Three proposed lower bounds for one electron and charges 3/2 and 1/2 at R = 0.4

In atomic units and in the continuum, h = −∇²/2 − 3/(2r₁) − 1/(2r₂), with the centres fixed 0.4 apart. E is its lowest level.
Test these claims.
(a) exp(−3r₁/2 − r₂/2) has the local energy −5/4 − (3/4)·cos θ, with θ the angle at the electron. Where r₁ = r₂ = 0.4, θ = 60°, and the electron is mostly closer, so E ≥ −5/4 − 3/8.
(b) By Teller's theorem the total energy, with the repulsion (3/4)/0.4, is at least that of the separated parts, so E ≥ −9/8 − (3/4)/0.4.
(c) Give the centres 1/2 and 1/2 of the kinetic energy: E ≥ −(9/8)/(1/2) − (1/8)/(1/2).

Final and intermediate bounds are rounded outwards (lower ones down, upper ones up), with their coefficients and those of P rounded in the safe direction. Gaps come from the printed bounds.

1. A bound that holds. Put ξ = (r₁ + r₂)/0.4, η = (r₂ − r₁)/0.4, x = (1 − η)/2 and ψ = (ξ + c)^σ·e^(βη − pξ)P(x), with σ = 0.8/(2p) − 1. Then hψ/ψ + 2p²/0.4² = (GP/P − f)/(2r₁r₂), where y = 1/(ξ + c),
f = σ[2pc + σ + 1 − 2(p(c² − 1) + cσ)y + (σ − 1)(c² − 1)y²] and GP = x(1 − x)(4(p² − β²)P + 4βP′ − P″) + (1 − 2x)((2β − 0.4)P − P′).
By Barta's inequality, P > 0 and GP ≥ P·max f prove that h is at least −2p²/R², with R the distance between the centres. P comes from the power series, and a polynomial is nonnegative on [0, 1] if its coefficients' running sums are.
At p = 0.386, σ = 0.8/0.772 − 1 ≈ 0.036269, and c = 1 gives f ≤ 0.0656 − 0.0026y ≤ 0.0656 for 0 < y ≤ 1/2.
With β = 0.15, P = 1 − 0.166x + 0.075x² has GP − 0.0656P = 0.0004 + 0.0018736x + 0.004002656x² + 0.046942144x³ − 0.0379488x⁴, with running sums 0.0004, 0.0022736, 0.006276256, 0.0532184, 0.0152696.
So E ≥ −2·0.386²/0.4² ≥ −1.8625.

2. A trial state. Take e^(−0.38ξ)Y with Y = 1 + 0.2η + 0.04η². The volume element is (ξ² − η²)dξ dη. So for charges Z₁ and Z₂ and a decay rate w in ξ, ⟨h⟩ = 2⟨w²(ξ² − 1) + (1 − η²)Y′²/Y² − R(Z₁ + Z₂)ξ − R(Z₁ − Z₂)η⟩/(R²⟨ξ² − η²⟩), with separate averages over ξ and η. The weight e^(−0.76ξ) on ξ > 1 gives ⟨ξ⟩ = 44/19 and ⟨ξ²⟩ = 2561/361. Also
Y² = 1 + 0.4η + 0.12η² + 0.016η³ + 0.0016η⁴ and (1 − η²)Y′² = 0.04 + 0.032η − 0.0336η² − 0.032η³ − 0.0064η⁴.
The weight Y² has mean 1.04032 on |η| < 1, and gives ⟨η⟩ = 1280/9753, ⟨η²⟩ = 23465/68271 and ⟨(1 − η²)Y′²/Y²⟩ = 86/3251. So
⟨h⟩ ≈ 2(0.38²·6.09418 + 0.0264534 − 0.8·2.31579 − 0.4·0.131242)/(0.4²(7.09418 − 0.343704)), and ⟨h⟩ ≤ −1.8492.

3. The claims.
(a) comes to −1.625, and is false: the trial state lies at least 0.2242 below it. Barta's bound needs the least local energy anywhere, however unlikely the place. On the axis beyond either centre θ = 0, which gives −2.
(b) comes to −3. That's true, as E ≥ −1.8625, but the argument fails. Teller's theorem is about the Thomas–Fermi functional, not the Schrödinger equation.
(c) comes to −2.5, and is sound. The best share for the first is 3/4, which gives −2.

Result: −1.8625 ≤ E ≤ −1.8492. Relative to the trial state's total binding, 1.8492, the gaps are 0.72% (local energy) and 35.2% (claim (c)).